Boundary terms in a cluster bound for the attractive Hubbard model on a chain with triangles, pentagons and four sites per cell at n = 1/2

Spin-½ electrons move on an infinite one-dimensional lattice with sites A, B, C and D in each cell. Each cell's bonds, with the far end's cell offset in brackets, are of five types:
  α: A–C
  β: B–C
  γ: B–D, D–B(1)
  δ: C–C(1)
  ζ: D–D(1)
Coordination numbers are 1 for A, 3 for B, and 4 for C and D.

  H = −Σ_bonds t T_ij + Σ_sites U d_i,

with T_ij = Σ_σ (c†_iσ c_jσ + h.c.), n_i = n_i↑ + n_i↓ and d_i = n_i↑ n_i↓. Here t = 1 and U = −8. There are n = 1/2 electrons per site, or 2 per cell, and e is the ground-state energy per site.

Take the cluster C0 D0 A1 B1 C1 D1, with sites numbered 1 to 6 in that order. Sites are named by position, so B1 is site B of cell 1. Which equalities between the means of equivalent operators raise its lower bound on e most, starting from equal weights?

Bounds are rounded outwards (lower ones down, upper ones up). Gaps and percentages come from the printed numbers.

Averaging a ground state over the lattice's symmetries keeps its energy and gives equivalent terms equal means. So if a cluster operator h has the same total coefficient, for each type of term, as one cell of H − μ Σ n_i, then 4e − 2μ = ⟨h⟩, which is at least the lowest level λ of h over all sectors of particle number and Sᶻ. Each bound has its own best μ, and a cluster's means refer to a mixture of the lowest states of h with the right density. The cluster has the bonds α 35, β 45, γ 24 46, δ 15, ζ 26. Equal weights give
  h = −(T_15 + T_24 + T_26 + T_35 + T_45 + T_46) − 8(d_3 + d_4) − 4(d_1 + d_2 + d_5 + d_6) − μ[(n_3 + n_4) + 0.5(n_1 + n_2 + n_5 + n_6)],
and e ≥ −2.6745 at μ ≈ −5.15. The largest sector has 400 states. Some of the means that should agree are (uncertified)
  d_1 0.150, d_5 0.527;
  n_1 0.416, n_5 1.217.

Upper bounds come from trial states. Uncorrelated sites, filled at random so as to minimize just the on-site terms, have energy −2. A BCS state (on-site pair amplitudes up to 0.45) gives e ≤ −2.2728. Matrix-product states of bond dimension 16, 40 and 100 give e ≤ −2.3338, −2.3593 and −2.3612. A gap is the distance from a lower bound to −2.3612, relative to the energy −2 + 2.3612 = 0.3612 gained over the uncorrelated sites.

If operators F and G are equivalent in the lattice, a multiple of F − G may be added to h, and the best one forces ⟨F⟩ = ⟨G⟩. We write X_ij = Σ_σ (c†_iσ c_jσ + h.c.) n_i,−σ and R_kij = c†_k↑ c†_k↓ (c_i↓ c_j↑ + c_j↓ c_i↑) + h.c. For the five types of operator whose means disagree most, among simple ones on up to three orbitals, imposing just the most violated relation gives
  n_5 − n_1, with mean 0.801: e ≥ −2.6588;
  n_5 n_6 − n_1 n_2, with mean 0.716: e ≥ −2.6658;
  d_5 − d_1, with mean 0.377: e ≥ −2.6600;
  n_2 d_5 − n_2 d_1, with mean 0.338: e ≥ −2.6641;
  X_51 − X_15, with mean 0.312: e ≥ −2.6598.
Each step below makes such trials and keeps the best, reoptimizing all coefficients. An arrow is a translation, and ~ another symmetry.
step | F | G | their sites | ⟨F⟩, ⟨G⟩ before | both after | lower bound | its rise as a share of the starting gap
1 | n_5 | n_1 | C1 → C0 | 1.217, 0.416 | 0.824 | −2.6588 | 5.0%
2 | n_1 T_25 | n_5 T_12 | C0 D0 C1 ~ C1 C0 D0 | 0.138, −0.116 | 0.011 | −2.6548 | 1.3%
3 | T_56 | T_12 | C1 D1 → C0 D0 | 0.005, −0.025 | −0.011 | −2.6547 | 0.03%
4 | X_12 | X_56 | C0 D0 → C1 D1 | −0.024, −0.047 | −0.036 | −2.6537 | 0.3%
5 | d_1 | d_5 | C0 → C1 | 0.349, 0.336 | 0.342 | −2.6455 | 2.6%
6 | n_6 T_25 | n_2 T_56 | D1 D0 C1 ~ D0 C1 D1 | 0.024, −0.007 | 0.007 | −2.6454 | 0.03%
7 | X_21 | X_25 | D0 C0 ~ D0 C1 | −0.001, −0.017 | −0.010 | −2.6452 | 0.1%
8 | T_25 | T_56 | D0 C1 ~ C1 D1 | −0.011, −0.023 | −0.019 | −2.6449 | 0.1%
9 | R_512 | R_125 | C1 C0 D0 ~ C0 D0 C1 | −0.039, −0.046 | −0.042 | −2.6448 | 0.03%

At step 5 the largest mismatch, 0.022 between X_21 and X_65, would have gained 0.0016, against 0.0082 for the one kept. Steps 2, 3, 4, 6, 7, 8 and 9 bring in operators that h did not contain. Rounded to three decimals, the final certificate, at μ = −5.064, adds to h
  2.325(n_5 − n_1) + 0.034(n_1 T_25 − n_5 T_12) + 0.234(T_56 − T_12) + 0.012(X_12 − X_56) + 4.408(d_1 − d_5) − 0.026(n_6 T_25 − n_2 T_56) + 0.239(X_21 − X_25) + 0.263(T_25 − T_56) + 0.085(R_512 − R_125).
With 0, 1, 2, … electrons the lowest levels are about 0.00, −0.05, −0.451, −0.451, −0.451, 0.30, 1.08, 2.30, 3.09, 4.66, 5.48, 7.63, 8.51. The proved minimum gives e ≥ [−0.4512 − 5.064 × 2]/4 = −2.6448.

Optimizing the weights of H's terms imposes 5 relations and gives −2.6494. Whole families, with S_i the spin at i, P_ij = c†_i↑ c†_i↓ c_j↓ c_j↑ + h.c., Y_ij = Σ_σ (c†_iσ c_jσ + h.c.)(n_i,−σ − n_j,−σ)² and S_ij = ½ c†_i σ c_j + h.c. (σ being the Pauli matrices), add to that:
family | more relations | lower bound | share of that gap closed
+ n_k T_ij | 13 | −2.6455 | 1.4%
+ d_k T_ij | 13 | −2.6456 | 1.3%
+ T_ij | 3 | −2.6460 | 1.2%
+ X_ij | 10 | −2.6460 | 1.2%
+ R_kij | 13 | −2.6466 | 1.0%
+ S_k·S_ij | 13 | −2.6467 | 0.9%
+ Y_ij | 4 | −2.6474 | 0.7%
+ S_i·S_j | 4 | −2.6489 | 0.2%
+ n_k S_i·S_j | 13 | −2.6491 | 0.1%
+ the families on up to two orbitals together | 43 | −2.6445 | 1.7%
+ the families on up to three orbitals together | 124 | −2.6442 | 1.8%
The first eight families' largest mismatches at the optimized weights are n_1 T_25 0.109 against n_5 T_12 −0.164; d_1 T_25 0.047 against d_5 T_12 −0.063; T_25 0.052 against T_12 −0.126; X_25 0.028 against X_21 −0.071; R_512 0.031 against R_125 −0.080; S_1·S_25 0.032 against S_5·S_12 −0.005; Y_25 0.029 against Y_12 −0.071; S_2·S_5 −0.001 against S_1·S_2 −0.003.
The families n_i d_j, d_k S_i·S_j, n_i n_j, d_i d_j, P_ij and n_k n_i n_j, with 38 relations in all, gain next to nothing alone and have no row. The last row took 15 s from a warm start, and the nine chosen relations reach 98% of its gain over their starting point.

The gap 0.2830 of the best bound splits among the terms of H by the difference of their uncertified means:
term | coefficient per site | mean in the bound | in the best trial state | part of the gap
d_i on A | −2 | 0.0048 | 0.0245 | −0.039
d_i on B | −2 | 0.0656 | 0.1819 | −0.233
d_i on C | −2 | 0.3443 | 0.3451 | −0.002
d_i on D | −2 | 0.3429 | 0.2846 | 0.117
T_ij on α bonds | −0.25 | 0.2601 | 0.2866 | −0.007
T_ij on β bonds | −0.25 | 0.2549 | 0.3970 | −0.036
T_ij on γ bonds | −0.5 | 0.6966 | 0.5015 | 0.098
T_ij on δ bonds | −0.25 | 1.2320 | 0.5275 | 0.176
T_ij on ζ bonds | −0.25 | 1.3766 | 0.5415 | 0.209

Result: −2.6442 ≤ e ≤ −2.3612, a gap of 78%. The lower bound comes from adding the families on up to three orbitals together, by a separate certificate that is not shown. The best mean-field energy found, −2.2728, is too high by 0.0884 to 0.3714.